XY triangular-lattice fragment of six spins with a mode that stretches one bond and shortens another

With Pauli matrices X, Y, Z, and no cut-off on the quanta, whose energy is the unit,
H = h + a†a + gV(a + a†), g = 0.8,
h = Z₁ + Z₂ + Z₃ + Z₄ + Z₅ + Z₆ − 0.5(X₁X₂ + Y₁Y₂ + X₂X₃ + Y₂Y₃ + X₂X₆ + Y₂Y₆ + X₃X₄ + Y₃Y₄ + X₃X₅ + Y₃Y₅ + X₄X₅ + Y₄Y₅),
V = −X₃X₄ − Y₃Y₄ + X₃X₅ + Y₃Y₅.
Enclose the lowest energy E.

Bounds are rounded outwards (lower ones down, upper ones up). Gaps come from the printed numbers.

h has the lowest level −6.278. With |A|² = A†A, dropping |a + gV|² leaves h − 0.64V² ≥ −9.729, where
V² = 4 − 2(Z₃Z₄ + Z₃Z₅ + X₄X₅ + Y₄Y₅).
The bound ignores the commutators
C = [h, V] = i(X₂Z₃Y₄ − Y₂Z₃X₄ − X₂Z₃Y₅ + Y₂Z₃X₅ + X₃Y₄Z₅ − X₃Z₄Y₅ − Y₃X₄Z₅ + Y₃Z₄X₅) − 2i(Z₃X₄Y₅ − Z₃Y₄X₅),
D = [V, C] = 4(X₂X₃ + Y₂Y₃ + X₃X₄ + Y₃Y₄ − Z₃Z₄ + X₃X₅ + Y₃Y₅ − Z₃Z₅ + X₄X₅ + Y₄Y₅) + 8Z₄Z₅ − 4(X₂X₃Y₄Y₅ + Y₂Y₃X₄X₅) + 2(X₂Y₃X₄Y₅ + X₂Y₃Y₄X₅ + Y₂X₃X₄Y₅ + Y₂X₃Y₄X₅),
C†C = 16 + 4(X₂X₄ + Y₂Y₄ + X₂X₅ + Y₂Y₅ + X₃X₄ + Y₃Y₄ + X₃X₅ + Y₃Y₅ − X₄X₅ − Y₄Y₅) − 2(Z₂Z₄ + Z₂Z₅ + Z₃Z₄ + Z₃Z₅) − 8Z₄Z₅ + 4(X₂X₃X₄X₅ + X₂X₃Z₄Z₅ + Y₂Y₃Y₄Y₅ + Y₂Y₃Z₄Z₅) + 2(X₂Y₃X₄Y₅ + X₂Y₃Y₄X₅ + Y₂X₃X₄Y₅ + Y₂X₃Y₄X₅).

Eigenstates have ⟨[H, Va]⟩ = ⟨(C − V)a − gV²⟩ = 0. Adding cg times this and its adjoint turns the square into |a + g(1 − c)V − gcC|², and leaves h − g²[(1 + c²)V² − c(1 − c)D + c²C†C]. Its lowest level, a lower bound on E for any c, is at least −9.450 at c = 0.02, −9.320 at 0.03, −9.080 at 0.05, −9.298 at 0.1 and −10.002 at 0.15 (near the best of eleven values tried, 20 ms in all). For c = 0.05 the operator is
h − 0.6416V² + 0.0304D − 0.0016C†C = −2.592 + Z₁ + Z₂ + Z₃ + Z₄ + Z₅ + Z₆ − 0.5(X₁X₂ + Y₁Y₂ + X₂X₆ + Y₂Y₆) − 0.3784(X₂X₃ + Y₂Y₃) − 0.0064(X₂X₄ + Y₂Y₄ + X₂X₅ + Y₂Y₅) + 0.0032(Z₂Z₄ + Z₂Z₅) − 0.3848(X₃X₄ + Y₃Y₄ + X₃X₅ + Y₃Y₅) + 1.1648(Z₃Z₄ + Z₃Z₅) + 0.9112(X₄X₅ + Y₄Y₅) + 0.256Z₄Z₅ − 0.0064(X₂X₃X₄X₅ + X₂X₃Z₄Z₅ + Y₂Y₃Y₄Y₅ + Y₂Y₃Z₄Z₅) − 0.1216(X₂X₃Y₄Y₅ + Y₂Y₃X₄X₅) + 0.0576(X₂Y₃X₄Y₅ + X₂Y₃Y₄X₅ + Y₂X₃X₄Y₅ + Y₂X₃Y₄X₅).

The adiabatic bound works with the coordinate q = (a + a†)/2 instead. The zero-point energy of an oscillator of frequency κ gives a†a ≥ (1 − κ²)q² − (1 − κ)/2, and what is left can be minimized at each q. The lowest level of h + 1.6qV is concave in q, so it lies above its chords, and its slope is at most 4.64 in size. At q = 0, ±0.4, …, ±2.8 it is at least −6.279, −6.645, −7.775, −9.327, −11.019, −12.765, −14.535, −16.317. With κ = 0.05 the worst piece is −3.915 − 4.425q + 0.9975q² − 0.475, at q ≈ 2.218, so E ≥ −9.298. A finer and wider grid gives −9.295 at κ = 0.05, and a coherent state at q = 2.2 gives E ≤ −8.807.

Ritz gives −6.734 with 1 quantum, −7.139 with 2, −7.945 with 4, −8.680 with 8 and −8.82156 with 16. From below, E ≥ x if every 64×64 pivot Fₙ = h + n − x − (n + 1)g²VFₙ₊₁⁻¹V is positive, where a completed square shows Fₙ ≥ n/2 for large n. With that and Ritz at 38 quanta, E is in [−8.8217192, −8.8217191] (0.2 s). Relative to the shift from h's level (≈ 2.54) the gaps are 36% (square), 10% (commutator) and 19% (adiabatic).

uncertified means | h | V² | D | C†C
lowest level at c = 0 | −5.18 | 7.10 | 22.86 | 18.39
at c = 0.05 | −5.08 | 7.26 | 22.45 | 17.36
Ritz state, with ⟨a†a⟩ ≈ 4.8 | −3.95 | 7.80 | 4.17 | 22.26

As g varies, with the lower bounds on the left:
g | square | commutator (c) | adiabatic (κ) | E | coherent state
0.2 | −6.395 | −6.327 (0.2) | −6.319 (0.92) | [−6.306, −6.305] | −6.278
0.4 | −6.838 | −6.500 (0.2) | −6.479 (0.6) | [−6.413, −6.412] | −6.278
0.6 | −7.874 | −7.030 (0.15) | −7.245 (0.1) | [−6.902, −6.901] | −6.769
0.8 | −9.729 | −9.080 (0.05) | −9.295 (0.05) | [−8.822, −8.821] | −8.807
1.2 | −15.792 | −15.243 (0.03) | −15.596 (0) | [−15.098, −15.097] | −15.095
1.6 | −24.631 | −24.178 (0.01) | −24.522 (0) | [−24.022, −24.021] | −24.020